Metropolis dynamics of a binary source with two bits of memory

A doubly infinite stationary sequence of bits continues with a 1 after 00, 01, 10 and 11 with probabilities 1/4, 1/2, 1/4 and 3/4. Each site flips at the rate min(1, new probability/old probability). Bound the generator's gap Δ in equilibrium.

All bounds are rounded outwards (lower ones down, upper ones up), and the certificate's g − Σa is rounded down. The percentage width comes from the printed bounds, as does the percentage after “at least”, which is rounded down.

Minus the generator is H = Σhᵢ, where hᵢ flips site i (the dot), and is a projector times the sum g of its two rates:
context | 0 → 1 | 1 → 0 | g
00·00 00·01 10·00 10·01 | 2/9 | 1 | 11/9
00·10 01·00 01·01 10·10 | 1/3 | 1 | 4/3
00·11 10·11 11·00 11·01 | 1 | 1 | 2
01·10 | 1 | 2/3 | 5/3
01·11 11·10 | 1 | 2/9 | 11/9
11·11 | 1 | 2/27 | 29/27

Path coupling gives Δ ≥ κ if a one-site difference between two copies always heals faster, by κ, than it spreads. It spreads to a neighbour at the difference of that neighbour's two flip rates. The worst contexts, one for each net rate:
context | healing rate | spreading rates at offsets −2,−1,1,2 | net
0011·1111 | 29/27 | 0, 7/9, 25/27, 4/27 | −7/9
0001·1110 | 11/9 | 2/3, 0, 25/27, 4/9 | −22/27
0011·1110 | 29/27 | 0, 7/9, 25/27, 4/9 | −29/27
0111·1111 | 29/27 | 4/9, 25/27, 25/27, 4/27 | −37/27
0111·1110 | 29/27 | 4/9, 25/27, 25/27, 4/9 | −5/3
So it fails.

On 2 free sites (in parentheses) between fixed ones, the slowest blocks of H are
00(00,01,10,11)10 (and 3 more with this spectrum): [[5,−3,−2,0], [−9,18,0,−9], [−9,0,18,−9], [0,−9,−6,15]]/9, characteristic polynomial x(x − 2)(27x² − 114x + 85), eigenvalues 0, (19 − √106)/9, 2, (19 + √106)/9
01(00,01,10,11)10: [[6,−3,−3,0], [−9,18,0,−9], [−9,0,18,−9], [0,−2,−2,4]]/9, characteristic polynomial x(x − 2)(27x² − 84x + 38), eigenvalues 0, (14 − √82)/9, 2, (14 + √82)/9
01(00,01,10,11)11 (and 1 more with this spectrum): [[36,−27,−9,0], [−27,54,0,−27], [−27,0,54,−27], [0,−6,−2,8]]/27, characteristic polynomial x(x − 2)(81x² − 294x + 164), eigenvalues 0, (49 − 5√37)/27, 2, (49 + 5√37)/27
11(00,01,10,11)11: [[54,−27,−27,0], [−27,54,0,−27], [−27,0,54,−27], [0,−2,−2,4]]/27, characteristic polynomial x(x − 2)(27x² − 112x + 66), eigenvalues 0, (56 − √1354)/27, 2, (56 + √1354)/27

On 3 free sites, the slowest blocks of H are
01(000,001,010,011,100,101,110,111)10: [[24,−9,−6,0,−9,0,0,0], [−27,63,0,−27,0,−9,0,0], [−27,0,81,−27,0,0,−27,0], [0,−27,−18,72,0,0,0,−27], [−27,0,0,0,63,−9,−27,0], [0,−27,0,0,−27,81,0,−27], [0,0,−18,0,−27,0,72,−27], [0,0,0,−6,0,−2,−6,14]]/27, eigenvalues 0, 0.481, (15 − √37)/6, 1.73, 2.25, …
01(000,001,010,011,100,101,110,111)11 (and 1 more with this spectrum): [[42,−27,−6,0,−9,0,0,0], [−27,63,0,−27,0,−9,0,0], [−27,0,81,−27,0,0,−27,0], [0,−27,−6,60,0,0,0,−27], [−27,0,0,0,81,−27,−27,0], [0,−27,0,0,−27,81,0,−27], [0,0,−18,0,−27,0,72,−27], [0,0,0,−6,0,−2,−2,10]]/27, eigenvalues 0, 0.518, 1.51, 2.01, 2.28, …

A short certificate, checked exactly, is M = 0.5{h₁,h₂} + 0.5{h₂,h₃} + {h₁,h₃} + ΣᵢΣ_P aᵢ(P) g(P) Pᵢ ≥ 0, where h = Σg(P) P, with one projector P for each context:
context | g | a₁, a₂, a₃ | g − Σa
00·00 | 11/9 | 0.6, −0.2, 0.61 | 0.212
00·01 | 11/9 | 0.1, 0.4, 0.51 | 0.212
00·10 | 4/3 | −0.2, 0.8, 0.52 | 0.213
00·11 | 2 | 0.4, 0.8, 0.59 | 0.21
01·00 | 4/3 | 0.6, 0.75, −0.23 | 0.213
01·01 | 4/3 | 0, 1.2, −0.08 | 0.213
01·10 | 5/3 | 1, −0.4, 0.85 | 0.216
01·11 | 11/9 | 0.4, 0, 0.61 | 0.212
10·00 | 11/9 | 0.55, 0.4, 0.06 | 0.212
10·01 | 11/9 | 0, 1, 0.01 | 0.212
10·10 | 4/3 | −0.1, 1.2, 0.02 | 0.213
10·11 | 2 | 0.4, 1, 0.39 | 0.21
11·00 | 2 | 0.6, 0.8, 0.39 | 0.21
11·01 | 2 | 0.43, 0.95, 0.41 | 0.21
11·10 | 11/9 | 0.73, −0.1, 0.38 | 0.212
11·11 | 29/27 | 0.3, 0.3, 0.26 | 0.214
The anticommutators have total weight 1 at each distance up to 2, as in H², and farther terms commute and have products ≥ 0. So the translates of M add up to at most H² − 0.21H, and Δ ≥ 0.21.

The transfer matrix on 00, 01, 10, 11 is [[3,1,0,0], [0,0,2,2], [3,1,0,0], [0,0,1,3]]/4. From x(x − 1)(16x² − 8x − 1) = 0 its top eigenvalue is 1, with left vector (3, 1, 1, 2) and right (1, 1, 1, 1). So P(000) = 9/28, P(001) = 3/28, P(010) = 1/14, P(011) = 1/14, P(100) = 3/28, P(101) = 1/28, P(110) = 1/14, P(111) = 3/14.

Upper bounds. A test function Σₓe^(ikx)uₓ gives Δ ≤ f/S, its Dirichlet form over its variance, per site. Below, [w] is 1 where the string w occurs and 0 elsewhere. For u = [0] at k = 0, f sums probability × rate × |change|² over one direction of each move that contributes: 0(1→0) 1/7 × 1 × 1; 1(1→0)0 1/14 × 1 × 1; 01(1→0)10 3/224 × 2/3 × 1; 01(1→0)11 9/224 × 2/9 × 1; 11(1→0)10 9/224 × 2/9 × 1; 11(1→0)11 27/224 × 2/27 × 1. S is the Fourier sum of the covariances at all distances, and both come from unrounded values. The best few distinct bounds from each length of string, with k the best multiple of π/2 or π/3 for each u:
u | mean | covariance at distance 0, 1, … | k | S | f | Δ ≤
[0] | 4/7 | 12/49, 5/49, 13/196 | 0 | 268/343 | 1/4 | 0.320
[00] | 3/7 | 12/49, 27/196, 45/784 | 0 | 282/343 | 3/7 | 49/94
[11] | 2/7 | 10/49, 13/98, 31/392 | 0 | 298/343 | 2/7 | 49/149
[000] | 9/28 | 171/784, 27/196, 243/3136 | 0 | 4491/5488 | 65/112 | 0.710
[111] | 3/14 | 33/196, 45/392, 117/1568 | 0 | 1059/1372 | 15/56 | 245/706
[1111] | 9/56 | 423/3136, 297/3136, 405/6272, 0.0420 | 0 | 0.664 | 225/896 | 0.379
Optimizing u on 3, 4, 5, 7, 9 sites (4, 8, 16, 64, 256 parameters, 0.3 s) gives Δ ≤ 0.291, 0.285, 0.2835, 0.2828, 0.2826 at k = 0.

Lower bounds. Let εₘ be the least nonzero level of m consecutive terms with the worst fixed boundary. Terms more than 2 apart commute, so their products are ≥ 0, and ‖h‖ ≤ 2. Squaring the block and adding its translates, as Knabe did, then gives Δ ≥ (mεₘ − 2² × 2)/(m − 2), which no length below makes positive. More flexibly, a semidefinite program makes Σᵢⱼhᵢhⱼ/(m − |i − j|) − γΣhᵢ/m + Y⊗1 − 1⊗Y ≥ 0 on the block, where Y acts on the excited states of m − 1 terms, within each class of strings that they connect. Over all translates Y cancels and only distant products are missing, so H² ≥ γH and Δ ≥ γ.
m | largest matrix | εₘ ≥ | that boundary | unknowns in Y | γ | seconds
3 | 8 | 0.4807 | 01…10 | 96 | 0.229 | 0.05
4 | 16 | 0.4169 | 01…10 | 448 | 0.254 | 0.1
5 | 32 | 0.3808 | 01…10 | 1920 | 0.266 | 2
6 | 64 | 0.3579 | 01…10 | 7936 | 0.2737 | 79
7 | 128 | 0.3406 | 11…11 | – | not run | 0.1
8 | 256 | 0.3267 | 11…11 | – | not run | 0.8

What mattered at m = 5. Each version of that inequality is limited by a worst block state (uncertified), whose products at distance 0, 1, … add up to about the best γ, in units of its energy. With Y = 0 it has 15.0, 21.6, 26.8, 21.6, 15.0% of its energy on successive terms, whereas Y forces equal shares.
version | % of its energy in the leading contexts | products by distance | γ
Y = 0 | 11·11: 15, 01·11: 12, 11·10: 12, 10·11: 10, the rest: 51 | 1.5110, −1.1636, −0.3264, 0.0067, 0.0004 | 0.0280
no products beyond distance 2 | 11·11: 37, 00·11: 12, 11·00: 12, 10·11: 9, the rest: 30 | 1.504, −1.060, −0.212 | 0.231
full | 11·11: 26, 00·11: 15, 11·00: 15, 10·11: 8, the rest: 36 | 1.555, −1.055, −0.251, 0.013, 0.005 | 0.266

So 0.2737 ≤ Δ ≤ 0.2826, a width of 3.1% of the upper bound. The level ε₈ exceeds Δ by at least 15%.